Antiferromagnetic spin-1 bosons on the three-leg ladder at filling 1/2

Each site of the infinite three-leg ladder (A sites on the middle leg, B sites on the outer two) holds any number of spin-1 bosons, with Cartesian components a, b, c, total number n and total spin S. An A site (1/3 of all) has 2 middle bonds and 2 rung bonds, and a B site has 2 outer bonds and 1 rung bond.
H = −Σ_middle K_ij − Σ_outer K_ij − 2 Σ_rung K_ij + Σ u_i, with K_ij = a_i†a_j + b_i†b_j + c_i†c_j + h.c. and u = 6n(n − 1) + 1.2(S² − 2n).
Bound e, the lowest energy per site at mean density ⟨n⟩ = 1/2.

Bounds and percentage ranges are rounded outwards (lower ends down, upper ends up). Gaps and other percentages come from the printed numbers.

Anderson's bound writes H as a sum of overlapping cluster Hamiltonians h, each at least its lowest level. A chemical potential handles the density: replacing u by v = u + 3n shifts e by 1.5. Each h conserves N = Σ n, so small N can be diagonalized (levels at or near the minimum are rounded down, to certified floors). For the tail of large N, h is bounded by a sum of one-site floors, since ±K_ij ≤ n_i + n_j, and S² ≥ 0 gives u ≥ −8.4n + 6n².
A middle bond has h = −K₁₂ + (1/6)(v₁ + v₂). For N = 0…3 the lowest levels are 0, −0.5001, −0.488, 0.643. For whole n the floor is n² − 1.9n ≥ 2n − 3.8 on each end, so h ≥ 2N − 7.6, which is at least 0.4 from N = 4 on.
An outer bond has h = −K₁₂ + ¼(v₁ + v₂). For N = 0…2 the lowest levels are 0, −0.2501, 0.207. For whole n the floor is 1.5n² − 2.35n ≥ 2n − 2.85 on each end, so h ≥ 2N − 5.7, which is at least 0.3 from N = 3 on.
A rung bond, from A to B, has h = −2K₁₂ + (1/3)v₁ + ½v₂. For N = 0…3 the lowest levels are 0, −0.7656, −0.34, 2.692. For whole n the floor is 2n² − 3.8n ≥ 5n − 9.6 on A and 3n² − 4.7n ≥ 5n − 7.4 on B, so h ≥ 5N − 17, which is at least 3 from N = 4 on.
So e ≥ −1.5 + 1/3 × (−0.5001) + 2/3 × (−0.2501) + 2/3 × (−0.7656) ≥ −2.344.

Trial states bound e from above. The best Gutzwiller product of one-site states that was found has probabilities P(0), P(1), … ≈ 0.563, 0.414, 0.023, <0.001, … with a condensate amplitude of 0.62 on B, and 0.472, 0.478, 0.049, 0.001, <0.001, … with a condensate amplitude of 0.70 on A. From its unrounded amplitudes, on-site energy 0.3512 and hopping −2.0006 give e ≤ −1.649. Products of clusters of 2 sites, holding 1/4 of the outer bonds and 1/2 of the rung bonds, give −1.683. Matrix-product states of bond dimension 2, 4 and 8 give −1.741, −1.762 and −1.775.

In the table, a cluster's bonds first have equal weights within a class, each with its share of its ends. Then each u, n and bond gets its own weight. The chemical potential is optimized for every entry. Sectors up to the listed N are certified one by one, on symmetric states, which hold the lowest level by Perron–Frobenius. Gaps from the reweighted bounds to −1.775 are relative to T = 2.06, the size of the hopping energy in the matrix-product state.
clusters | sites | N ≤ | states in the largest sector | e ≥ (equal) | e ≥ (reweighted) | gap | seconds
bonds | 2, 2, 2 | 11 | 4368 | −2.344 | −2.334 | 27% | 0.9
pairs of adjacent bonds of one class | 3, 3, 3 | 7 | 3312 | −2.134 | −2.106 | 16% | 0.8
4-rings | 4 | 8 | 37854 | −2.048 | −2.048 | 13% | 2

At the optimum the 4-site cluster has N = 2 and 3 with weights 0.96 and 0.04. Thus −2.048 ≤ e ≤ −1.775, and the Gutzwiller bound is too high by 6.1% to 20% of T.

With the hopping scaled by s, using reweighted pairs of adjacent bonds of one class:
s | e ≥ | Gutzwiller e ≤
1/4 | −0.457 | −0.325
1/2 | −0.979 | −0.717
3/4 | −1.534 | −1.164
5/4 | −2.689 | −2.161
3/2 | −3.276 | −2.691
2 | −4.460 | −3.787
As e is concave in s, the true hopping energy at s = 1 is at least (−4.46 + 1.775)/1 = −2.685 and at most (−1.775 + 0.457)/0.75 < −1.757.